The transverse-field Ising model on a triangulated polyhedron with 11 vertices, at Γ = 4

With Pauli matrices on 11 sites, H = C − Γ Σ Xᵢ and C = Σ J ZᵢZⱼ over 27 bonds:
J = 1 on the path 1–2–…–11, 1–8, 1–10, 2–4, 2–6, 2–8, 2–10, 3–6, 4–6, 4–10, 4–11, 5–7, 5–11, 6–8, 7–9, 7–11, 8–10, 9–11
Bound the lowest energy E₀.

Bounds are rounded outwards (lower ones down, upper ones up), and the values g(b) are rounded down before they are summed. Errors come from the printed bounds.

C is least, −9, in 32 configurations, such as {1,2,4,7,9} down, which frustrates 1–2, 2–4, 3–6, 5–6, 5–11, 6–8, 7–9, 8–10, 10–11. So −9 − 11×4 = −53 ≤ E₀ ≤ −44, the energy with every X = 1. Give each site half of its bonds' energy, of size at most ½Σ|J|. Xᵢ anticommutes with that, so E₀ ≥ −2×√(4² + 1.5²) − 2×√(4² + 2²) − 2×√(4² + 2.5²) − 5×√(4² + 3²) ≥ −51.923. That ignores frustration. Sharing out only 0.55C, and bounding the rest by C's minimum, E₀ ≥ −0.45×9 − 2×√(4² + 0.825²) − 2×√(4² + 1.1²) − 2×√(4² + 1.375²) − 5×√(4² + 1.65²) ≥ −50.610.

No off-diagonal element is positive, so E₀ ≥ min Hψ/ψ over configurations, for any ψ > 0 (Barta). Take ψ = r^(C/2) with r = 0.9022. If flipping site i raises C by 2bᵢ, then Hψ/ψ = Σ g(bᵢ) with g(b) = −b/2 − 4×0.9022ᵇ, which is at least −5.158 at b = 6, −4.891 at 5, −4.651 at 4, −4.438 at 3, −4.256 at 2, −4.109 at 1, −4 at 0, −3.934 at −1, −3.915 at −2, −3.947 at −3, −4.038 at −4, −4.192 at −5, −4.418 at −6. The worst configuration at each value of C:
C | configurations | down spins of the worst | Hψ/ψ
−9 | 32 | {1,2,4,7,9} | g(4) + g(3) + 4g(2) + 3g(1) + 2g(0) ≥ −46.44
−7 | 164 | {1,4,6,9} | 3g(4) + g(3) + g(1) + 4g(0) + 2g(−1) ≥ −46.368
−5 | 314 | {1,4,7,9} | g(6) + 2g(3) + g(2) + g(1) + 3g(0) + g(−1) + 2g(−2) ≥ −46.163
−3 | 324 | {2,4,7} | g(5) + 2g(4) + g(1) + 2g(0) + 2g(−1) + 3g(−2) ≥ −45.915
−1 | 284 | {1,4,7} | g(6) + g(5) + g(3) + g(0) + 2g(−1) + 5g(−2) ≥ −45.93
1 | 284 | {3,5,8} | g(6) + g(4) + g(3) + g(0) + 2g(−1) + 3g(−2) + g(−3) + g(−4) ≥ −45.845
3 | 228 | {4,8} | 2g(6) + 2g(−1) + 5g(−2) + 2g(−3) ≥ −45.653
5 | 156 | {4,7} | g(6) + g(5) + g(0) + 2g(−1) + 2g(−2) + g(−3) + 3g(−4) ≥ −45.808
7 | 120 | {2,5} | g(6) + g(4) + 2g(−1) + 2g(−2) + 2g(−3) + 3g(−4) ≥ −45.515
9 | 60 | {1,4} | g(6) + g(3) + g(−1) + 3g(−2) + g(−3) + 3g(−4) + g(−5) ≥ −45.528
11 | 28 | {5,9} | 2g(4) + 2g(−1) + 2g(−3) + 4g(−4) + g(−6) ≥ −45.634
13 | 28 | {3,5} | g(4) + g(3) + 2g(−2) + 3g(−3) + 2g(−4) + 2g(−6) ≥ −45.672
15 | 12 | {4} | g(6) + g(−1) + g(−2) + 2g(−3) + 4g(−4) + g(−5) + g(−6) ≥ −45.663
17 | 4 | {7} | g(5) + 2g(−2) + 3g(−3) + 2g(−4) + 3g(−6) ≥ −45.892
19 | 4 | {5} | g(4) + 4g(−3) + 3g(−4) + 3g(−6) ≥ −45.807
21 | 4 | {1} | g(3) + g(−3) + 5g(−4) + 2g(−5) + 2g(−6) ≥ −45.795
27 | 2 | {} | 2g(−3) + 2g(−4) + 2g(−5) + 5g(−6) ≥ −46.444
So Barta's bound is E₀ ≥ −46.444.

The eigenvector certifies −45.35604 ≤ E₀ ≤ −45.35603. It has mean X ≈ 0.97, and weight ≈ 0.040 on the 32 minima of C. Optimized Barta and Rayleigh bounds, with sizes counted after symmetry, and errors from that upper end relative to the 1.35603 that it gains below −44:
  log ψ ∝ C (1 parameter): −46.438 (80%) and −45.3465 (0.70%)
  a weight per bond (9 parameters): −46.346 (73%) and −45.3471 (0.66%)
  + ZᵢZⱼ at distance 2 (19 parameters, 0.1 s): −45.496 (10%) and −45.35585 (0.013%)
  + all ZᵢZⱼ (20 parameters, 0.1 s): −45.471 (8.5%) and −45.35592 (<0.01%)
  + any function of each bᵢ (34 parameters, 0.2 s): −45.376 (1.5%) and −45.35602 (<0.01%)
Minimizing ⟨H⟩ subject only to ⟨O†O⟩ ≥ 0 needs no enumeration. It gives −45.383 (2.0%; 65 moments) with O spanned by 1 and single Paulis, −45.383 (2.0%; 192 moments) with bond ZZ too and −45.35646 (0.032%; 1502 moments, 3 s) with all bond strings.

The two simple lower bounds at other fields, each retuned, with wC shared out among the sites and the rest bounded by C's minimum:
Γ | w | anticommutation ≥ | r | Barta ≥ | E₀ ≤
0.25 | 0.05 | −11.63 | 0.606 | −10.42 | −9.68
1 | 0.15 | −19.41 | 0.764 | −16.42 | −14.63
3 | 0.4 | −40.21 | 0.8786 | −36.00 | −34.70
10 | 1 | −113.44 | 0.955 | −111.16 | −110.61